Tsirelson's bound for a Bell operator with 5 + 4 observables

Hermitian operators Aᵢ on one system and Bⱼ on another all square to 1. Let E₀ be the least mean of H over all such operators and all states. Does the bound for numbers ±1 still hold?
  (a) H = A₁(B₁ + B₂) + A₂(B₁ + B₂ + B₃ + B₄) + A₃(B₁ + 2B₃ + 2B₄) + A₄(2B₁ − B₃ − B₄) + A₅(2B₁ − 2B₄)
  (b) H = A₁(B₁ + B₂) + A₂(B₁ − B₂ − B₃ − B₄) + A₃(B₁ − B₃ + B₄) + A₄(B₁ − B₃ − B₄) + A₅(B₁ − B₄)
  (c) H = A₁(B₁ + B₂) + A₂(B₁ − B₂ + B₃ − B₄) + A₃(B₁ + B₃ − B₄) + A₄(B₁ − B₃ − B₄) + A₅(B₁ − B₄)

Bounds are rounded outwards (lower ones down, upper ones up). Percentages come from the rounded numbers as printed.

(a) Write H = Σ AᵢCᵢ. With numbers ±1, the best A's give −Σ|Cᵢ|, and B₁ = 1 loses nothing. The signs of the B's give Σ|Cᵢ| = 11 for ++++, 11 for +++−, 7 for ++−+, 13 for ++−−, 7 for +−++, 7 for +−+−, 3 for +−−+, 13 for +−−−. So classically H ≥ −13.

For operators, with braces for anticommutators,
  C₁² = 2 + {B₁, B₂}
  C₂² = 4 + {B₁, B₂} + {B₁, B₃} + {B₁, B₄} + {B₂, B₃} + {B₂, B₄} + {B₃, B₄}
  C₃² = 9 + 2{B₁, B₃} + 2{B₁, B₄} + 4{B₃, B₄}
  C₄² = 6 − 2{B₁, B₃} − 2{B₁, B₄} + {B₃, B₄}
  C₅² = 8 − 4{B₁, B₄}
Weights are chosen roughly in proportion to 1/√⟨Cᵢ²⟩ at a numerical minimum of ⟨H⟩. The anticommutators cancel or fit into squares: W = 6C₁² + 4C₂² + 3C₃² + 4C₄² + 3C₅² = 103 + 10{B₁, B₂} + 2{B₁, B₃} − 10{B₁, B₄} + 4{B₂, B₃} + 4{B₂, B₄} + 20{B₃, B₄} = 172 − [(1/11)(11B₁ − 10B₂ − 2B₃ + 10B₄)² + (1/231)(21B₂ − 64B₃ + 56B₄)² + (1/21)(−8B₃ + 7B₄)² + (6/7)B₃²] ≤ 172. As ⟨AᵢCᵢ⟩² ≤ ⟨Cᵢ²⟩, Cauchy–Schwarz gives ⟨H⟩² ≤ (1/6 + 1/4 + 1/3 + 1/4 + 1/3)·172 = 688/3, and E₀ ≥ −15.1438.

In a singlet, spin components along unit vectors a and b have the mean product −a·b, so an Aᵢ along Cᵢ gives minus its length. With Pauli matrices Z and X, take B₁ = Z, B₂ = (4/5)Z + (3/5)X, B₃ = X, B₄ = −(5/13)Z + (12/13)X. Then
  C₁ = (9/5)Z + (3/5)X, of length 3√10/5
  C₂ = (92/65)Z + (164/65)X, of length 4√2210/65
  C₃ = (3/13)Z + (50/13)X, of length √2509/13
  C₄ = (31/13)Z − (25/13)X, of length √1586/13
  C₅ = (36/13)Z − (24/13)X, of length 12√13/13
and ⟨H⟩ ≤ −15.0350, which breaks the classical bound.

Hence −15.1438 ≤ E₀ ≤ −15.0350, a gap of 5.3% of the trial state's violation of the classical bound (15.035 − 13 = 2.035).

(b) The signs of the B's give Σ|Cᵢ| = 6 for ++++, 6 for +++−, 6 for ++−+, 10 for ++−−, 2 for +−++, 6 for +−+−, 6 for +−−+, 10 for +−−−. So classically H ≥ −10.

For operators,
  C₁² = 2 + {B₁, B₂}
  C₂² = 4 − {B₁, B₂} − {B₁, B₃} − {B₁, B₄} + {B₂, B₃} + {B₂, B₄} + {B₃, B₄}
  C₃² = 3 − {B₁, B₃} + {B₁, B₄} − {B₃, B₄}
  C₄² = 3 − {B₁, B₃} − {B₁, B₄} + {B₃, B₄}
  C₅² = 2 − {B₁, B₄}
Then W = 6C₁² + 2C₂² + 6C₃² + 3C₄² + 4C₅² = 55 + 4{B₁, B₂} − 11{B₁, B₃} − 3{B₁, B₄} + 2{B₂, B₃} + 2{B₂, B₄} − {B₃, B₄} = 84 − [(1/2)(3B₁ − 2B₂ + B₃ + 2B₄)² + (−B₁ + B₂ − B₃)² + (17/2)(B₁ + B₃)²] ≤ 84. So ⟨H⟩² ≤ (1/6 + 1/2 + 1/6 + 1/3 + 1/4)·84 = 119, and E₀ ≥ −√119 ≥ −10.9088.

Take B₁ = Z, B₂ = X, B₃ = −Z, B₄ = −(4/5)Z + (3/5)X. Then
  C₁ = Z + X, of length √2
  C₂ = (14/5)Z − (8/5)X, of length 2√65/5
  C₃ = (6/5)Z + (3/5)X, of length 3√5/5
  C₄ = (14/5)Z − (3/5)X, of length √205/5
  C₅ = (9/5)Z − (3/5)X, of length 3√10/5
and ⟨H⟩ ≤ −10.7416, which breaks the classical bound.

Hence −10.9088 ≤ E₀ ≤ −10.7416, a gap of 23% of the trial state's violation of the classical bound (10.7416 − 10 = 0.7416).

(c) The signs of the B's give Σ|Cᵢ| = 4 for ++++, 10 for +++−, 6 for ++−+, 8 for ++−−, 4 for +−++, 10 for +−+−, 2 for +−−+, 8 for +−−−. So classically H ≥ −10.

For operators,
  C₁² = 2 + {B₁, B₂}
  C₂² = 4 − {B₁, B₂} + {B₁, B₃} − {B₁, B₄} − {B₂, B₃} + {B₂, B₄} − {B₃, B₄}
  C₃² = 3 + {B₁, B₃} − {B₁, B₄} − {B₃, B₄}
  C₄² = 3 − {B₁, B₃} − {B₁, B₄} + {B₃, B₄}
  C₅² = 2 − {B₁, B₄}
Then W = 4C₁² + 2C₂² + 2C₃² + 4C₄² + 3C₅² = 40 + 2{B₁, B₂} − 11{B₁, B₄} − 2{B₂, B₃} + 2{B₂, B₄} = 67 − [(1/3)(2B₂ + 3B₃)² + (2/3)(−3B₁ + B₂ − 3B₄)² + 5(B₁ + B₄)²] ≤ 67. So ⟨H⟩² ≤ (1/4 + 1/2 + 1/2 + 1/4 + 1/3)·67 = 737/6, and E₀ ≥ −11.0831.

Take B₁ = Z, B₂ = X, B₃ = (3/5)Z − (4/5)X, B₄ = −Z. Then
  C₁ = Z + X, of length √2
  C₂ = (13/5)Z − (9/5)X, of length √10
  C₃ = (13/5)Z − (4/5)X, of length √185/5
  C₄ = (7/5)Z + (4/5)X, of length √65/5
  C₅ = 2Z, of length 2
and ⟨H⟩ ≤ −10.9092, which breaks the classical bound.

Hence −11.0831 ≤ E₀ ≤ −10.9092, a gap of 19% of the trial state's violation of the classical bound (10.9092 − 10 = 0.9092).